A two-dimensional donor in a disc with a magnetic field and a flux line: hypervirial bounds

In effective atomic units, H = ½(−i∇ + A)² − 2/r acts in the 2D continuum region r < 5, with ψ = 0 at r = 5. The vector potential A_φ = 0.05r + 0.5/r describes a uniform field B = 0.1 and a line of 0.5 flux quanta at the centre. States go as e^(imφ). The wave function is regular at r = 0. Use moments of the density to locate E, the second level with m = −3, and its force on the wall at r = R = 5, meaning −∂E/∂R at fixed potential. Levels are counted within that sector.

Bounds, including intermediate ones, are rounded outwards (lower ones down, upper ones up). Gaps come from the printed numbers.

Here ½(m/r + A_φ)² = 3.125/r² − 0.125 + 0.00125r², so the kinetic energy has angular momentum 5/2. With r = 5x and e = 50E, u = √r × (radial function) obeys −u″ + Qu = eu, where Q = 6/x² − 20/x − 25/4 + (25/16)x². Let ∫u² dx = 1 and w = u′(1)². For g(0) = 0, the commutator with g∂ + ∂g gives ⟨Dg⟩ = g(1)w, where Dg = ½g‴ + 2(e − Q)g′ − Q′g. So
  g = x: w = 2e + 20⟨1/x⟩ + 25/2 − (25/4)⟨x²⟩
  g = x²: w = 4e⟨x⟩ − 12⟨1/x⟩ + 60 + 25⟨x⟩ − (75/8)⟨x³⟩
  g = x³: w = 6e⟨x²⟩ − 21 + 100⟨x⟩ + (75/2)⟨x²⟩ − (25/2)⟨x⁴⟩
  g = x⁴: w = 8e⟨x³⟩ − 24⟨x⟩ + 140⟨x²⟩ + 50⟨x³⟩ − (125/8)⟨x⁵⟩
  g = x⁵: w = 10e⟨x⁴⟩ − 18⟨x²⟩ + 180⟨x³⟩ + (125/2)⟨x⁴⟩ − (75/4)⟨x⁶⟩
  g = x⁶: w = 12e⟨x⁵⟩ + 220⟨x⁴⟩ + 75⟨x⁵⟩ − (175/8)⟨x⁷⟩
  g = x⁷: w = 14e⟨x⁶⟩ + 33⟨x⁴⟩ + 260⟨x⁵⟩ + (175/2)⟨x⁶⟩ − 25⟨x⁸⟩
  g = x⁸: w = 16e⟨x⁷⟩ + 84⟨x⁵⟩ + 300⟨x⁶⟩ + 100⟨x⁷⟩ − (225/8)⟨x⁹⟩
If Dg > 0 inside and g(1) ≤ 0, the two sides have opposite signs, so no level has that e. Dg is linear in e, so checking two energies excludes all between. The windows below are placed knowing the levels, from local-energy bounds.

g = x − 7x² + 130x³ − 1028x⁴ + 3085x⁵ − 4266x⁶ + 2775x⁷ − 690x⁸ has g(1) = 0 and
  x·Dg = e(2x − 28x² + 780x³ − 8224x⁴ + 30850x⁵ − 51192x⁶ + 38850x⁷ − 11040x⁸) + 104 − (6275/2)x + 37497x² − (778325/4)x³ + (4031725/8)x⁴ − (1311515/2)x⁵ + (719305/2)x⁶ − (88125/4)x⁷ + (97275/4)x⁸ − 69375x⁹ + (77625/4)x¹⁰.
At e = 5 that is 104 − (6255/2)x + 37357x² − (762725/4)x³ + (3702765/8)x⁴ − (1003015/2)x⁵ + (207385/2)x⁶ + (688875/4)x⁷ − (123525/4)x⁸ − 69375x⁹ + (77625/4)x¹⁰, which stays above 0.64 on 0 < x < 1, coming closest near x = 0.74.
At e = 9 that is 104 − (6239/2)x + 37245x² − (750245/4)x³ + (3439597/8)x⁴ − (756215/2)x⁵ − (202151/2)x⁶ + (1310475/4)x⁷ − (300165/4)x⁸ − 69375x⁹ + (77625/4)x¹⁰, which stays above 1.3 on 0 < x < 1, coming closest near x = 0.37.
This excludes 5 ≤ e ≤ 9.

g = 2x − 38x² + 337x³ − 1622x⁴ + 4386x⁵ − 6837x⁶ + 6101x⁷ − 2898x⁸ + 569x⁹ has g(1) = 0 and
  x·Dg = e(4x − 152x² + 2022x³ − 12976x⁴ + 43860x⁵ − 82044x⁶ + 85414x⁷ − 46368x⁸ + 10242x⁹) + 496 − 9332x + 71678x² − 293403x³ + (2834945/4)x⁴ − (2065789/2)x⁵ + (3421587/4)x⁶ − 329036x⁷ + (425755/8)x⁸ − (177025/2)x⁹ + (326025/4)x¹⁰ − (71125/4)x¹¹.
At e = 16 that is 496 − 9268x + 69246x² − 261051x³ + (2004481/4)x⁴ − (662269/2)x⁵ − (1829229/4)x⁶ + 1037588x⁷ − (5509349/8)x⁸ + (150719/2)x⁹ + (326025/4)x¹⁰ − (71125/4)x¹¹, which stays above 1.7 on 0 < x < 1, coming closest near x = 0.42.
At e = 22 that is 496 − 9244x + 68334x² − 248919x³ + (1693057/4)x⁴ − (135949/2)x⁵ − (3798285/4)x⁶ + 1550072x⁷ − (7735013/8)x⁸ + (273623/2)x⁹ + (326025/4)x¹⁰ − (71125/4)x¹¹, which stays above 0.38 on 0 < x < 1, coming closest near x = 0.37.
This excludes 16 ≤ e ≤ 22.

Local-energy bounds show that the second level is the only one between e = 22 and 67, with the next Δ ≈ 63.8 higher. For each degree of g, linear programs extend chains of excluded windows inwards from those two values until the steps become small, each aimed part of the way to the known level and checked exactly. On what is left, any g with g(1) = 1 puts w between the extremes of Dg.
degree | new windows | e ≥ | e ≤ | gap/Δ | w ≥ | w ≤ | seconds
4 | 0 | 22 | 67 | 0.71 | – | – | 0.05
6 | 0 | 22 | 67 | 0.71 | – | – | 0.07
8 | 0 | 22 | 67 | 0.71 | – | – | 0.1
10 | 3 | 29 | 67 | 0.60 | – | – | 0.2
12 | 15 | 33.1 | 37.1 | 0.063 | 120.1 | 128.1 | 0.7
14 | 12 | 34.59 | 35.19 | 0.0094 | 123.1 | 124.4 | 0.8
16 | 15 | 34.786 | 34.829 | 6.7e-4 | 123.503 | 123.591 | 1
The best of these give 0.69572 ≤ E ≤ 0.69658, and the force w/(2R³) = w/250 lies between 0.49401 and 0.49437.

The eigenfunction has e ≈ 34.8, ⟨1/x⟩ ≈ 2.187, ⟨x⟩ ≈ 0.5620 and ⟨x²⟩ ≈ 0.3691 (uncertified), so the first relation reads w ≈ 69.6 + 43.7 + 12.5 − 2.3 ≈ 124.